Counting the bound states of the Woods–Saxon well of radius 12

In the continuum in three dimensions, H = −∇² + V(r) (ħ = 1, mass ½), with V(r) = −1.2/(1 + e^(r − 12)). For E = 0, −0.4 and −0.8, limit the number N(ℓ) of levels below E with angular momentum ℓ, and the total Σ(2ℓ + 1)N(ℓ).

Limits and their constants are rounded outwards to the digits shown (lower ones down, upper ones up), before being turned into whole counts. The tables' limits and the percentages come from the printed numbers.

In t = ln r, N(ℓ) counts the levels of −d²/dt² − q below −λ², where λ = ℓ + ½ and q = r²(E − V). At E = 0, q = 1.2r²/(1 + e^(r − 12)), which peaks at r ≈ 11. As q ≤ 108.19 ≤ 10.5², only ℓ ≤ 9 can count (Hardy). Each nodal interval needs its own share of ∫q₊^p dt, where q₊ = max(q, 0) (Bargmann for p = 1, otherwise Glaser–Martin–Grosse–Thirring):
∫q₊ dt ≈ 88.374, times 1/2, gives N ≤ 44.19/λ
∫q₊² dt ≈ 5845.7, times 3/16, gives N ≤ 1097/λ³
∫q₊⁴ dt ≈ 4.4041×10⁷, times 945/8192, gives N ≤ 5081000/λ⁷
∫√q₊ dt ≈ 14.664, times 2/π, gives N ≤ 9.34, as V is monotonic (Calogero–Cohn)
Solvable wells in t, with y ∝ r^b, give both limits. Morse's c + A(2y − y²) has ⌈(√A − √(λ² − c))/|b| − ½⌉ levels. Pöschl and Teller's c + Ay/(1 + y)² has ⌈(√(A + b²/4) − 2√(λ² − c))/b − ½⌉ levels. A negative count means none. Interval arithmetic proves:
(a) Aimed at ℓ = 6, y = (r/10)^(3/2) allows q ≥ −91.17 + 180(2y − y²), so N ≥ ⌈8.444 − 2√(λ² + 91.17)/3⌉.
(b) Aimed at ℓ = 0, y = (r/10)² allows q ≥ −0.15 + 63(2y − y²), so N ≥ ⌈3.468 − √(λ² + 0.15)/2⌉.
(c) Aimed at ℓ = 6, y = (r/9.9)⁶ allows q ≤ 27.26 + 352y/(1 + y)², so N ≤ ⌈8/3 − √(λ² − 27.26)/3⌉ for λ² > 27.26.
(d) Aimed at ℓ = 0, y = (r/8.1)³ allows q ≤ 0.24 + 560y/(1 + y)², so N ≤ ⌈7.404 − 2√(λ² − 0.24)/3⌉.
The table has the three integral limits that depend on λ, which are to be rounded down, and the lettered ones, which are to be rounded up. Then come the range that all the limits prove, Calogero and Cohn's included, and the true N from a validated node count.
ℓ | p=1 | p=2 | p=4 | (a) | (b) | (c) | (d) | proved | N
0 | 88.4 | 8780 | 651000000 | 2.06 | 3.15 | none | 7.34 | 4–8 | 4
1 | 29.5 | 326 | 298000 | 2.0003 | 2.69 | none | 6.46 | 3–7 | 4
2 | 17.7 | 70.3 | 8330 | 1.86 | 2.20 | none | 5.77 | 3–6 | 3
3 | 12.7 | 25.6 | 790 | 1.66 | 1.70 | none | 5.10 | 2–6 | 3
4 | 9.82 | 12.1 | 136 | 1.40 | 1.20 | none | 4.43 | 2–5 | 2
5 | 8.04 | 6.60 | 33.4 | 1.09 | 0.71 | 2.10 | 3.76 | 2–3 | 2
6 | 6.80 | 3.995 | 10.4 | 0.74 | 0.21 | 1.38 | 3.09 | 1–2 | 1
7 | 5.90 | 2.61 | 3.81 | 0.34 | −0.29 | 0.88 | 2.42 | 1 | 1
8 | 5.20 | 1.79 | 1.59 | −0.08 | −0.79 | 0.44 | 1.75 | 0–1 | 1
9 | 4.66 | 1.28 | 0.73 | −0.54 | −1.29 | 0.03 | 1.08 | 0 | 0
The total, 137, is bracketed by 4 + 9 + 15 + 14 + 18 + 22 + 13 + 15 = 110 and 8 + 21 + 30 + 42 + 45 + 33 + 26 + 15 + 17 = 237. For ℓ ≤ 9, Bargmann alone allows 827, and all the integrals 377. Numerically, as λ rises from ½, N drops at λ ≈ 2.26, 4.25, 6.47 and 9.03. These have Σλ ≈ 22.01 and Σλ³ ≈ 1095, which are 50% and 99.8% of their Lieb–Thirring limits, 44.19 and 1097.

At E = −0.4, q = 0.4r²(3/(1 + e^(r − 12)) − 1), which peaks at r ≈ 10 and vanishes at 12.7. As q ≤ 65.71 ≤ 8.5², only ℓ ≤ 7 can count. The integrals are about 49.437, 2010.7, 5637400 and 10.402, so N ≤ 24.72/λ, 377.1/λ³, 650400/λ⁷ and 6.63.
(a) Aimed at ℓ = 5, y = (r/9.7)^(5/2) allows q ≥ −6.14 + 65(2y − y²), so N ≥ ⌈2.724 − 2√(λ² + 6.14)/5⌉.
(b) Aimed at ℓ = 0, y = (r/9.4)^(5/2) allows q ≥ 52(2y − y²), so N ≥ ⌈2.384 − 2λ/5⌉.
(c) Aimed at ℓ = 5, y = (r/9.4)⁸ allows q ≤ 24.39 + 196y/(1 + y)², so N ≤ ⌈1.321 − √(λ² − 24.39)/4⌉ for λ² > 24.39.
(d) Aimed at ℓ = 0, y = (r/7.7)³ allows q ≤ 0.16 + 316y/(1 + y)², so N ≤ ⌈5.447 − 2√(λ² − 0.16)/3⌉.
ℓ | p=1 | p=2 | p=4 | (a) | (b) | (c) | (d) | proved | N
0 | 49.5 | 3020 | 83300000 | 1.71 | 2.18 | none | 5.25 | 3–6 | 3
1 | 16.5 | 112 | 38100 | 1.56 | 1.78 | none | 4.49 | 2–5 | 3
2 | 9.89 | 24.2 | 1070 | 1.31 | 1.38 | none | 3.81 | 2–4 | 2
3 | 7.07 | 8.80 | 102 | 1.008 | 0.98 | none | 3.13 | 2–4 | 2
4 | 5.50 | 4.14 | 17.5 | 0.66 | 0.58 | none | 2.46 | 1–3 | 1
5 | 4.50 | 2.27 | 4.28 | 0.31 | 0.18 | 0.72 | 1.80 | 1 | 1
6 | 3.81 | 1.38 | 1.33 | −0.06 | −0.22 | 0.27 | 1.13 | 0–1 | 1
7 | 3.30 | 0.90 | 0.49 | −0.44 | −0.62 | −0.09 | 0.46 | 0 | 0
The total, 69, is bracketed by 3 + 6 + 10 + 14 + 9 + 11 = 53 and 6 + 15 + 20 + 28 + 27 + 11 + 13 = 120.

At E = −0.8, q = 0.4r²(3/(1 + e^(r − 12)) − 2), which peaks at r ≈ 9.3 and vanishes at 11.3. As q ≤ 28.07 ≤ 5.5², only ℓ ≤ 4 can count. The integrals are about 20.606, 356.90, 182400 and 6.6704, so N ≤ 10.31/λ, 66.92/λ³, 21050/λ⁷ and 4.25.
(a) Aimed at ℓ = 3, y = (r/9)³ allows q ≥ −3.13 + 30(2y − y²), so N ≥ ⌈1.325 − √(λ² + 3.13)/3⌉.
(b) Aimed at ℓ = 0, y = (r/8.8)³ allows q ≥ 25(2y − y²), so N ≥ ⌈7/6 − λ/3⌉.
(c) Aimed at ℓ = 3, y = (r/8.5)⁸ allows q ≤ 9.55 + 96y/(1 + y)², so N ≤ ⌈0.823 − √(λ² − 9.55)/4⌉ for λ² > 9.55.
(d) Aimed at ℓ = 0, y = (r/7.9)³ allows q ≤ 0.17 + 120y/(1 + y)², so N ≤ ⌈3.186 − 2√(λ² − 0.17)/3⌉.
ℓ | p=1 | p=2 | p=4 | (a) | (b) | (c) | (d) | proved | N
0 | 20.7 | 536 | 2700000 | 0.71 | 1.00 | none | 2.998 | 1–3 | 2
1 | 6.88 | 19.9 | 1240 | 0.55 | 0.66 | none | 2.23 | 1–3 | 1
2 | 4.13 | 4.29 | 34.5 | 0.30 | 0.33 | none | 1.55 | 1–2 | 1
3 | 2.95 | 1.57 | 3.28 | 0.01 | 0.00 | 0.42 | 0.87 | 1 | 1
4 | 2.30 | 0.74 | 0.57 | −0.29 | −0.34 | 0.01 | 0.20 | 0 | 0
The total, 17, is bracketed by 1 + 3 + 5 + 7 = 16 and 3 + 9 + 10 + 7 = 29.